Limits on short-range order in an alloy on the chain

The infinite chain has a site at every integer x, and R is the distance between two sites. A fraction θ of the sites hold solute atoms (n = 1), and the rest host atoms (n = 0). Each symmetry class of pairs has a mean P = ⟨nᵢnⱼ⟩ and a Warren–Cowley parameter α = (P − θ²)/(θ − θ²).

class | R² | example | pairs per site
1 | 1 | 0 to 1 | 1
3 | 9 | 0 to 3 | 1
4 | 16 | −3 to 1 | 1
5 | 25 | −4 to 1 | 1

Bound α₅ from both sides, over all arrangements with (θ, α₁, α₃, α₄) = (1/5, −0.15, −0.1, 0.05), (1/4, 0.15, −0.2, −0.2), (1/2, −0.25, 0.05, −0.8), (1/6, 0.35, 0.5, 0.6), (1/6, −0.2, 0.8, −0.2), (2/5, 0.75, 0.3, 0.05), (1/3, −0.1, 0.75, −0.35), (1/4, −0.3, −0.2, −0.25) or (2/5, −0.6, −0.6, 0.3).

An inequality that holds in every state of a small cluster can be averaged over all the cluster's symmetry images. That makes it a linear constraint on the moments (θ, P₁, P₃, P₄, P₅) in any configuration, periodic or not. Below, a, b, c, … are the values on a cluster's sites, in order, and brackets give the classes of their pairs. Coexisting domains of periodic structures attain any weighted mean of their moments.

For (1/5, −0.15, −0.1, 0.05), P = (1 + 4α)/25.
Trivially P₁ ≥ 0, so α₁ ≥ −1/4. Let I be the pure host, with moments (0, 0, 0, 0, 0). Let II be solute atoms only where x ≡ 0, 2 mod 8 (8-site cell), with moments (1/4, 0, 0, 0, 0). The mixture (1/5) I + (4/5) II attains it.
On the pair a at 0, b at 1 [in class 1], L₁ = ⟨b(1−a)⟩ = θ − P₁ ≥ 0.
P₁ = θ − L₁ ≤ 1/5, so α₁ ≤ 1. Let III be the pure solute, with moments (1, 1, 1, 1, 1). The mixture (4/5) I + (1/5) III attains it.

Now fix α₁ = −0.15, so that P₁ = 2/125.
Trivially P₃ ≥ 0, so α₃ ≥ −1/4. Let IV be solute atoms only where x ≡ 0, 1, 2 mod 8 (8-site cell), with moments (3/8, 1/4, 0, 0, 0). Let V be solute atoms only where x ≡ 0 mod 2 (2-site cell), with moments (1/2, 0, 0, 1/2, 0). The mixture (73/125) I + (8/125) IV + (44/125) V attains it.
On the pair 0, 3 [in class 3], L₂ = ⟨a(1−b)⟩ = θ − P₃ ≥ 0.
P₃ = θ − L₂ ≤ 1/5, so α₃ ≤ 1. Let VI be solute atoms only where x ≡ 0 mod 3 (3-site cell), with moments (1/3, 0, 1/3, 0, 0). Let VII be host atoms only where x ≡ 0 mod 3 (3-site cell), with moments (2/3, 1/3, 2/3, 1/3, 1/3). The mixture (56/125) I + (63/125) VI + (6/125) VII attains it.

Now fix α₃ = −0.1, so that P₁ = 2/125 and P₃ = 3/125.
Trivially P₄ ≥ 0, so α₄ ≥ −1/4. Let VIII be solute atoms only where x ≡ 0, 2 mod 7 (7-site cell), with moments (2/7, 0, 0, 0, 1/7). Let IX be solute atoms only where x ≡ 0, 2 mod 5 (5-site cell), with moments (2/5, 0, 1/5, 0, 2/5). Let X be solute atoms only where x ≡ 0, 1, 2, 3 mod 8 (8-site cell), with moments (1/2, 3/8, 1/8, 0, 1/8). The mixture (277/750) I + (371/750) VIII + (7/75) IX + (16/375) X attains it.
On the straight row a at −3, b at 0, c at 1 [bc in class 1; ab in 3; ac in 4], the integer N = b+c−a has ⟨N⟩ = θ and ⟨N²⟩ = 3θ + 2P₁ − 2P₃ − 2P₄, so N(N−1) ≥ 0 gives L₃ = θ + P₁ − P₃ − P₄ ≥ 0.
P₄ = θ + P₁ − P₃ − L₃ ≤ 24/125, so α₄ ≤ 19/20. The mixture (76/125) I + (3/125) VI + (44/125) V + (2/125) III attains it.

Now fix α₄ = 0.05, so that P₁ = 2/125, P₃ = 3/125 and P₄ = 6/125.
Trivially P₅ ≥ 0, so α₅ ≥ −1/4. Let XI be solute atoms only where x ≡ 0, 1, 2, 3, 4 mod 10 (10-site cell), with moments (1/2, 2/5, 1/5, 1/10, 0). The mixture (43/125) I + (12/25) II + (6/125) VI + (11/125) V + (1/25) XI attains it.
On the straight row −4, 0, 1 [bc in 1; ab in 4; ac in 5], (b+c−a)(b+c−a−1) ≥ 0 gives L₄ = θ + P₁ − P₄ − P₅ ≥ 0.
P₅ = θ + P₁ − P₄ − L₄ ≤ 21/125, so α₅ ≤ 4/5. Let XII be solute atoms only where x ≡ 0 mod 5 (5-site cell), with moments (1/5, 0, 0, 0, 1/5). Let XIII be solute atoms only where x ≡ 0, 1 mod 5 (5-site cell), with moments (2/5, 1/5, 0, 1/5, 2/5). The mixture (37/125) I + (11/25) XII + (3/25) IX + (2/25) XIII + (8/125) V attains it. These bounds on α₅ span 84% of a lone pair's range, −1/4 to 1.

For (1/4, 0.15, −0.2, −0.2), P = (1 + 3α)/16, so P₁ = 29/320, P₃ = 1/40 and P₄ = 1/40.
Trivially P₅ ≥ 0, so α₅ ≥ −1/3. The mixture (37/160) I + (73/160) II + (13/80) IV + (1/40) V + (1/8) XI attains it.
On the sites of L₄, (a+b−c)(a+b−c−1) ≥ 0 gives L₅ = θ − P₁ + P₄ − P₅ ≥ 0.
P₅ = θ − P₁ + P₄ − L₅ ≤ 59/320, so α₅ ≤ 13/20. Let XIV be solute atoms only where x ≡ 0, 1, 2 mod 7 (7-site cell), with moments (3/7, 2/7, 0, 0, 1/7). The mixture (21/80) I + (33/128) XII + (1/8) IX + (1/8) XIII + (147/640) XIV attains it. These bounds on α₅ span 74% of a lone pair's range, −1/3 to 1.

For (1/2, −0.25, 0.05, −0.8), P = (1 + α)/4, so P₁ = 3/16, P₃ = 21/80 and P₄ = 1/20.
On the sites of L₄, (a+b+c−1)(a+b+c−2) ≥ 0 gives L₆ = 1 − 3θ + P₁ + P₄ + P₅ ≥ 0.
P₅ = 3θ + L₆ − 1 − P₁ − P₄ ≥ 21/80, so α₅ ≥ 1/20. Let XV be solute atoms only where x ≡ 0, 1, 3, 6 mod 8 (8-site cell), with moments (1/2, 1/8, 3/8, 0, 3/8). The mixture (1/10) V + (3/5) XV + (3/10) X attains it.
P₅ = θ − P₁ + P₄ − L₅ ≤ 29/80, so α₅ ≤ 9/20. Let XVI be host atoms only where x ≡ 0, 2 mod 5 (5-site cell), with moments (3/5, 1/5, 2/5, 1/5, 3/5). The mixture (1/28) IX + (3/10) XIV + (29/70) XV + (1/4) XVI attains it. These bounds on α₅ span 20% of a lone pair's range, −1 to 1. They rule out α₅ = 0.

For (1/6, 0.35, 0.5, 0.6), P = (1 + 5α)/36, so P₁ = 11/144, P₃ = 7/72 and P₄ = 1/9.
On the sites of L₄, (a−b+c)(a−b+c−1) ≥ 0 gives L₇ = θ − P₁ − P₄ + P₅ ≥ 0.
P₅ = P₁ + P₄ + L₇ − θ ≥ 1/48, so α₅ ≥ −1/20. Let XVII be solute atoms only where x ≡ 0, 1, 3, 4, 7 mod 10 (10-site cell), with moments (1/2, 1/5, 2/5, 3/10, 0). The mixture (11/16) I + (31/432) V + (35/216) XVII + (25/432) XI + (1/48) III attains it.
P₅ = θ + P₁ − P₄ − L₄ ≤ 19/144, so α₅ ≤ 3/4. The mixture (317/432) I + (5/216) XIII + (5/72) V + (55/432) XVI + (5/108) III attains it. These bounds on α₅ span 67% of a lone pair's range, −1/5 to 1.

For (1/6, −0.2, 0.8, −0.2), P = (1 + 5α)/36, so P₁ = 0, P₃ = 5/36 and P₄ = 0.
Trivially P₅ ≥ 0, so α₅ ≥ −1/5. The mixture (17/36) I + (1/9) II + (5/12) VI attains it.
On the straight row a at 1, b at −2, c at 3, d at 0 [da in 1; ab, cd in 3; bc in 5], one of a = b, b = c, c = d, d ≠ a must fail. Their failure rates obey 2(2θ − 2P₃) + (2θ − 2P₅) + (1 − 2θ + 2P₁) ≥ 1, or L₈ = 2θ + P₁ − 2P₃ − P₅ ≥ 0.
P₅ = 2θ + P₁ − 2P₃ − L₈ ≤ 1/18, so α₅ ≤ 1/5. The mixture (19/36) I + (1/3) VI + (5/36) IX attains it. These bounds on α₅ span 33% of a lone pair's range, −1/5 to 1.

For (2/5, 0.75, 0.3, 0.05), P = (4 + 6α)/25, so P₁ = 17/50, P₃ = 29/125 and P₄ = 43/250.
On the straight row −3, 0, 2 [bc in a further class 2, with R² = 4; ab in 3; ac in 5], (a−b+c)(a−b+c−1) ≥ 0 gives θ − P₃ + P₅ − P₂ ≥ 0. On the straight row a at −1, b at 0, c at 1, d at 2, e at 3 [ab, bc, cd, de in 1; ac, bd, ce in 2; ad, be in 3; ae in 4], N = a−b+c−d+e has ⟨N⟩ = θ and ⟨N²⟩ = 5θ − 8P₁ − 4P₃ + 2P₄ + 6P₂, so N(N−1) ≥ 0 gives 2θ − 4P₁ − 2P₃ + P₄ + 3P₂ ≥ 0. Adding these two with weights 3 and 1 cancels P₂ and leaves L₉ = 5θ − 4P₁ − 5P₃ + P₄ + 3P₅ ≥ 0.
P₅ = (4P₁ + 5P₃ + L₉ − 5θ − P₄)/3 ≥ 29/250, so α₅ ≥ −11/60. The mixture (39/125) I + (3/250) VI + (14/25) XI + (29/250) III attains it.
P₅ = θ − P₁ + P₄ − L₅ ≤ 29/125, so α₅ ≤ 3/10. The mixture (93/250) I + (3/250) XV + (111/250) X + (43/250) III attains it. These bounds on α₅ span 29% of a lone pair's range, −2/3 to 1.

For (1/3, −0.1, 0.75, −0.35), P = (1 + 2α)/9, so P₁ = 4/45, P₃ = 5/18 and P₄ = 1/30.
P₅ = (4P₁ + 5P₃ + L₉ − 5θ − P₄)/3 ≥ 2/135, so α₅ ≥ −13/30. The mixture (11/90) I + (61/90) VI + (5/27) XI + (2/135) III attains it.
P₅ = 2θ + P₁ − 2P₃ − L₈ ≤ 1/5, so α₅ ≤ 2/5. The mixture (13/45) I + (7/30) VI + (4/9) XV + (1/30) III attains it. These bounds on α₅ span 56% of a lone pair's range, −1/2 to 1.

For (1/4, −0.3, −0.2, −0.25), P = (1 + 3α)/16, so P₁ = 1/160, P₃ = 1/40 and P₄ = 1/64.
Trivially P₅ ≥ 0, so α₅ ≥ −1/3. The mixture (21/320) I + (33/40) II + (21/320) VI + (9/320) V + (1/64) XI attains it.
On the straight row a at −2, b at −1, c at 0, d at 1, e at 2, f at 3, add these lines, whose means follow the arrows:
  a + f − (b + c + d + e) → −2θ
  ab + bc + cd + de + ef → 5P₁
  2(ad + cf) + be → 5P₃
  −3af → −3P₅
  bd + ce − (ac + df) → 0, in class 2
Over 2⁶ states the least sum is −1, so L₁₀ = 1 − 2θ + 5P₁ + 5P₃ − 3P₅ ≥ 0.
P₅ = (1 − 2θ + 5P₁ + 5P₃ − L₁₀)/3 ≤ 7/32, so α₅ ≤ 5/6. The mixture (43/64) XII + (49/320) VIII + (1/8) IX + (1/32) XIII + (3/160) V attains it. These bounds on α₅ span 88% of a lone pair's range, −1/3 to 1.

For (2/5, −0.6, −0.6, 0.3), P = (4 + 6α)/25, so P₁ = 2/125, P₃ = 2/125 and P₄ = 29/125.
On the straight row a at −1, b at 0, c at 3, d at 4 [ab, cd in 1; bc in 3; ac, bd in 4; ad in 5], N = a+b+c+d has ⟨N⟩ = 4θ and ⟨N²⟩ = 4θ + 4P₁ + 2P₃ + 4P₄ + 2P₅, so (N−1)(N−2) ≥ 0 gives L₁₁ = 1 − 4θ + 2P₁ + P₃ + 2P₄ + P₅ ≥ 0.
P₅ = 4θ + L₁₁ − 1 − 2P₁ − P₃ − 2P₄ ≥ 11/125, so α₅ ≥ −3/10. The mixture (154/375) VIII + (2/125) VI + (4/75) IX + (7/125) XIV + (58/125) V attains it.
On the straight row a at −1, b at 0, c at 1, d at 3, e at 4, add:
  a − (b + c + d + e) → −3θ
  bc + de → 2P₁
  2ce + bd → 3P₃
  be → P₄
  −ae → −P₅
  cd − ac → 0, in class 2
Over 2⁵ states the least sum is −1, so L₁₂ = 1 − 3θ + 2P₁ + 3P₃ + P₄ − P₅ ≥ 0.
P₅ = 1 − 3θ + 2P₁ + 3P₃ + P₄ − L₁₂ ≤ 14/125, so α₅ ≤ −1/5. Let XVIII be solute atoms only where x ≡ 0, 1, 2 mod 6 (6-site cell), with moments (1/2, 1/3, 0, 1/6, 1/3). The mixture (21/50) VIII + (2/25) IX + (1/50) XIII + (111/250) V + (9/250) XVIII attains it. These bounds on α₅ span 6.0% of a lone pair's range, −2/3 to 1. They rule out α₅ = 0.

The searches whose results were kept took 0.2 s, with candidate clusters and inequalities already listed.